The quadrupole polarizability of a tenth-power sombrero well, in two dimensions

One particle moves in the 2D continuum with H = −½∇² + V and V = −9r⁴ + 9r¹⁰/2. The positive function ψ = exp(−r⁶/2) solves Hψ = Eψ with E = 0, and so is the ground state. For W = r² cos 2φ, bound α = 2⟨Wψ|(H − E)⁻¹|Wψ⟩/⟨ψ|ψ⟩ from both sides, using only averages in ψ. Bounds are rounded outwards. Widths are taken from the printed bounds; other table entries, intermediate steps and diagnostics use unrounded values.

As an exception, percentages come from the printed numbers.

The density ψ² has ⟨r²⟩ ≈ 0.505468, ⟨r⁴⟩ ≈ 0.373282 and ⟨r⁶⟩ ≈ 0.333333. With u = rψ′/ψ, ⟨u²r²⟩ ≈ 5.05468, ⟨u²r⁴⟩ ≈ 6.71908 and ⟨u²r⁶⟩ ≈ 9.33333, and by parts ⟨2urᵏ⟩ = −(k + 2)⟨rᵏ⟩. The angular factor Y = cos 2φ has mean square 1/2, and −r²∇²Y = 4Y.

For a trial response Fψ, the energy above E is ½⟨|∇F|²⟩, so Hylleraas's principle reads α ≥ ⟨4FW − |∇F|²⟩. With F = f(r)Y this is (1/2)⟨4fr² − f′² − 4f²/r²⟩. The best multiple of r² gives Kirkwood's α ≥ (1/2)×0.74656²/4.0437 ≈ 0.06891. Adding r⁴ gives the matrix [4.04374, 4.47939; 4.47939, 6.66667] and source v = (0.746564, 0.666667), so f = 0.2888 r² − 0.09405 r⁴ and α ≥ (1/2)×0.152911 ≈ 0.076455.

From above, take any flow J that carries the induced charge, −∇·(ψ²J) = 2ψ²W. Then ⟨4FW − |∇F|²⟩ = ⟨|J|² − |J − ∇F|²⟩, so α ≤ ⟨|J|²⟩ (Thomson's principle), with no need for a gap. For J = aY r̂ + br∇Y, any a(r) fixes 4b = 2r³ + ra′ + (1 + 2u)a, and α ≤ (1/2)⟨a² + 4b²⟩. A purely angular flow gives α ≤ (1/2)⟨r⁶⟩ ≈ 0.1667. For a = cr, the bound is (1/8)[1.33333 − 2×2.98626c + Bc²], with B = 4×5.05468 − 8×0.505468 ≈ 16.1750. At c ≈ 0.1846 it is α ≤ 0.09776. Two terms have B = [16.1750, 17.9175; 17.9175, 22.6667] and the source 4v, so a = 0.4366 r − 0.2275 r³ and α ≤ 0.079513.

With n terms on each side (powers 2, 4, 6, 8, … in f, and one lower in a):
n | ms | α ≥ | α ≤ | width/α
1 | 2 | 0.0689 | 0.0978 | 38%
2 | 2 | 0.0764 | 0.0796 | 4.2%
3 | 3 | 0.07682 | 0.07699 | 0.22%
4 | 6 | 0.0768328 | 0.0768352 | 0.0031%
6 | 13 | 0.07683306 | 0.07683348 | 0.00055%
8 | 27 | 0.0768330810 | 0.0768330831 | 2.7×10⁻⁶%

Before rounding, the width is exactly ⟨|J − ∇F|²⟩. The flow accounts for 73% of it at n = 1 and 86% at n = 2. Kirkwood's value, 0.0689161, is 10% too low. Read backwards with the last row, Unsöld's α ≤ 2⟨W²⟩/Δ limits the gap Δ from E to this channel's spectrum to at most 4.859.